O(3) quantum rotors on the ruby lattice

Each site of the infinite ruby lattice (the 3.4.6.4 tiling) has a unit vector n with 3 components, whose squared angular momentum L² has levels l(l + 1). A site has 2 hexagon bonds and 2 triangle bonds.
H = ½ Σ L_i² − 3 Σ_hexagon n_i·n_j − 6 Σ_triangle n_i·n_j.
Bound the ground-state energy per site, e.

Bounds are rounded outwards (lower ones down, upper ones up). Gaps come from the printed bounds.

Write the coupling as −9n·γn, where the matrix γ has 1/6 on hexagon bonds and 1/3 on triangle bonds. Then −1 ≤ γ ≤ 1, and dropping L² gives e ≥ −9. Next give each bond the share |γ_ij| of its ends' kinetic energy. Its ground state is rotation invariant, and there it is |γ_ij| times the pendulum L² − 18 cos θ, with cos θ = n_i·n_j, which is tridiagonal on the zonal harmonics C_l, since cos θ C_l = ((l + 1)C_(l+1) + l C_(l−1))/(2l + 1). Its off-diagonal entries are negative, so putting any positive numbers in place of the C_l bounds it by the least ratio of a row's value to its C_l. Successive ratios C_l/C_(l−1) = 0.695, 0.49, 0.354, 0.263, 0.202, 0.186, 1, 1, … give at least −12.53. The shares add up to ½ per site, so e ≥ −6.265.

Completing a square gives L_i² ≥ div F_i − F_i² for any tangent field F_i. For a matrix B = b(γ), let F_i be the part of (Bn)_i tangent to the sphere, and s = n_i·(Bn)_i. Then L_i² ≥ 2(B_ii − s) + s² − (Bn)_i², and s² − 2s ≥ −1. What is left of H is a quadratic form in unit vectors, which its extreme eigenvalue bounds, so
e ≥ tr b − 1/2 − ½ max(b² + 18γ),
with the trace taken per site and the maximum over −1 ≤ γ ≤ 1. Closed walks, with steps u = 1/6 and v = 1/3, give tr γ² = 2u² + 2v² = 5/18, tr γ³ = 2v³ = 2/27, tr γ⁴ = 6u⁴ + 20u²v² + 6v⁴ = 91/648, tr γ⁵ = 30u²v³ + 10v⁵ = 35/486 and tr γ⁶ = 22u⁶ + 132u⁴v² + 138u²v⁴ + 22v⁶ ≈ 0.0893, while tr γ = 0.
b = 3.27 − 2.75γ has tr b = 3.27 and b² + 18γ = 10.6929 + 0.015γ + 7.5625γ² ≤ 18.271, so e ≥ −6.366.
b = 4.18 − 2.6γ − 1.3γ² has tr b ≈ 3.81889 and b² + 18γ = 17.4724 − 3.736γ − 4.108γ² + 6.76γ³ + 1.69γ⁴ ≤ 18.079, so e ≥ −5.721.
b = 4.24 − 2.24γ − 1.15γ² − 0.67γ³ has tr b ≈ 3.87093 and b² + 18γ = 17.9776 − 0.9952γ − 4.7344γ² − 0.5296γ³ + 4.3241γ⁴ + 1.541γ⁵ + 0.4489γ⁶ ≤ 18.033, so e ≥ −5.646.
The spherical model's b = √(18 − 18γ) has tr b ≥ 4.0120 by Gauss quadrature, so e ≥ −5.488, which is the spin-wave energy less 1/2.

From above, independent rotors with |ψ|² = exp(κ cos θ) have ⟨cos θ⟩ = m(κ) = coth κ − 1/κ and energy ¼κm − 9m². At κ = 7.9, m = 0.8734 and e ≤ −5.140. If |ψ|² is the distribution of the directions of correlated Gaussian vectors, the bound is only −4.210.

The table collects the lower bounds, by the degree of b. Gaps to −5.140 are relative to the best trial state's zero-point energy, −5.140 + 9 = 3.860.
method | e ≥ | gap | seconds
single bonds | −6.265 | 29% | –
degree 1 | −6.366 | 32% | 0.003
degree 2 | −5.721 | 15% | 0.007
degree 3 | −5.646 | 13% | 0.006
degree 5 | −5.543 | 10% | 0.01
degree 8 | −5.503 | 9.4% | 0.05
square root | −5.488 | 9.0% | 0.07
So −5.488 ≤ e ≤ −5.140. Second-order perturbation theory gives −(9 + 36)/6 ≈ −7.500, below the proved floor. Spin waves give −9 + 4.012 ≈ −4.99, above a trial state.

With N components, the coupling scaled as N(N − 1), and the better lower bound's gap relative to the size of the upper bound:
N | factor | e ≥ (bonds) | e ≥ (square root) | e ≤ | state | gap
2 | 1/3 | −2.169 | −1.967 | −1.835 | product | 7.2%
5 | 10/3 | −20.31 | −17.35 | −16.28 | product | 6.6%
9 | 12 | −71.88 | −60.41 | −56.77 | product | 6.4%
16 | 40 | −237.58 | −197.82 | −189.36 | Gaussian | 4.5%
32 | 496/3 | −976.20 | −808.51 | −791.29 | Gaussian | 2.2%